Ground state of 4 logarithmic charges on the half-line x > −4 beside 2 fixed charges

4 classical unit charges move on the half-line x > −4, with the pair energy −ln|x − x′|. Each also has the energy U(x) = x − 2 ln|x + 4| − (1/2) ln|x|, from a uniform field, a charge 2 fixed at −4 and a charge 1/2 fixed at 0. Find the lowest energy E₀, and how many charges lie on each side of 0.

Bounds, including the cost of any other n, are rounded outwards (lower ones down, upper ones up). Gaps come from the printed bounds.

With the order fixed, and the number n of charges left of 0, every term is convex, so the energy lies above its tangent plane and a stationary point is that sector's minimum. Following Stieltjes, let y = Π(x − x_i). The force on x_i from the other mobile charges is y″/(2y′), and must equal U′ = 1 − 2/(x + 4) − (1/2)/x. So (x² + 4x)y″ + (−2x² − 3x + 4)y′ vanishes at all 4 zeros of y, and is a multiple of y. The leading power fixes the factor as −8x + λ, with λ still free.

Moving −8xy to the left leaves a tridiagonal eigenvalue problem for λ:
1 ↦ 8x
x ↦ 6x² − 3x + 4
x² ↦ 4x³ − 4x² + 16x
x³ ↦ 2x⁴ − 3x³ + 36x²
x⁴ ↦ 64x³
The leading minors of λ minus this matrix, by the three-term recursion, are
λ
λ² + 3λ − 32
λ³ + 7λ² − 116λ − 128
λ⁴ + 10λ³ − 239λ² − 908λ + 4224
λ⁵ + 10λ⁴ − 367λ³ − 1804λ² + 19072λ + 16384

The last has 5 real roots. Each gives a y with a different n, as isolating its zeros in interval arithmetic shows, so every sector is covered. Σx and E use the unrounded zeros.
λ | Σx | zeros | n | E, at least
−21.351 | 10.675 | 0.246, 1.267, 3.102, 6.06 | 0 | −11.0510
−9.718 | 4.859 | −2.885, 0.472, 2.17, 5.102 | 1 | −15.8143
−0.808 | 0.404 | −3.14, −1.891, 1.233, 4.202 | 2 | −17.744562
6.261 | −3.13 | −3.264, −2.255, −0.893, 3.281 | 3 | −17.6050
15.616 | −7.808 | −3.379, −2.553, −1.482, −0.393 | 4 | −15.2800
Each sector attains its E, so −17.744562 ≤ E₀ ≤ −17.744561, with n = 2. Any other n costs at least 0.13 more. For n = 2, y ≈ x⁴ − 0.4038x³ − 16.22x² − 6.207x + 30.74.

Cluster bounds, for comparison. Averaging over all subsets of m charges, E is 12/(m(m − 1)) times the mean energy of a subset in the weaker field tU, with t = (m − 1)/3. The same equation gives a subset's minimum. The last column is the gap per pair, relative to the unit coupling.
m | t | best positions | minimum | factor | lower bound | gap
2 | 1/3 | −2.828, 2.828 | −3.46574 | 6 | −20.795 | 51%
3 | 2/3 | −3.126, −1.441, 3.171 | −9.40753 | 2 | −18.816 | 18%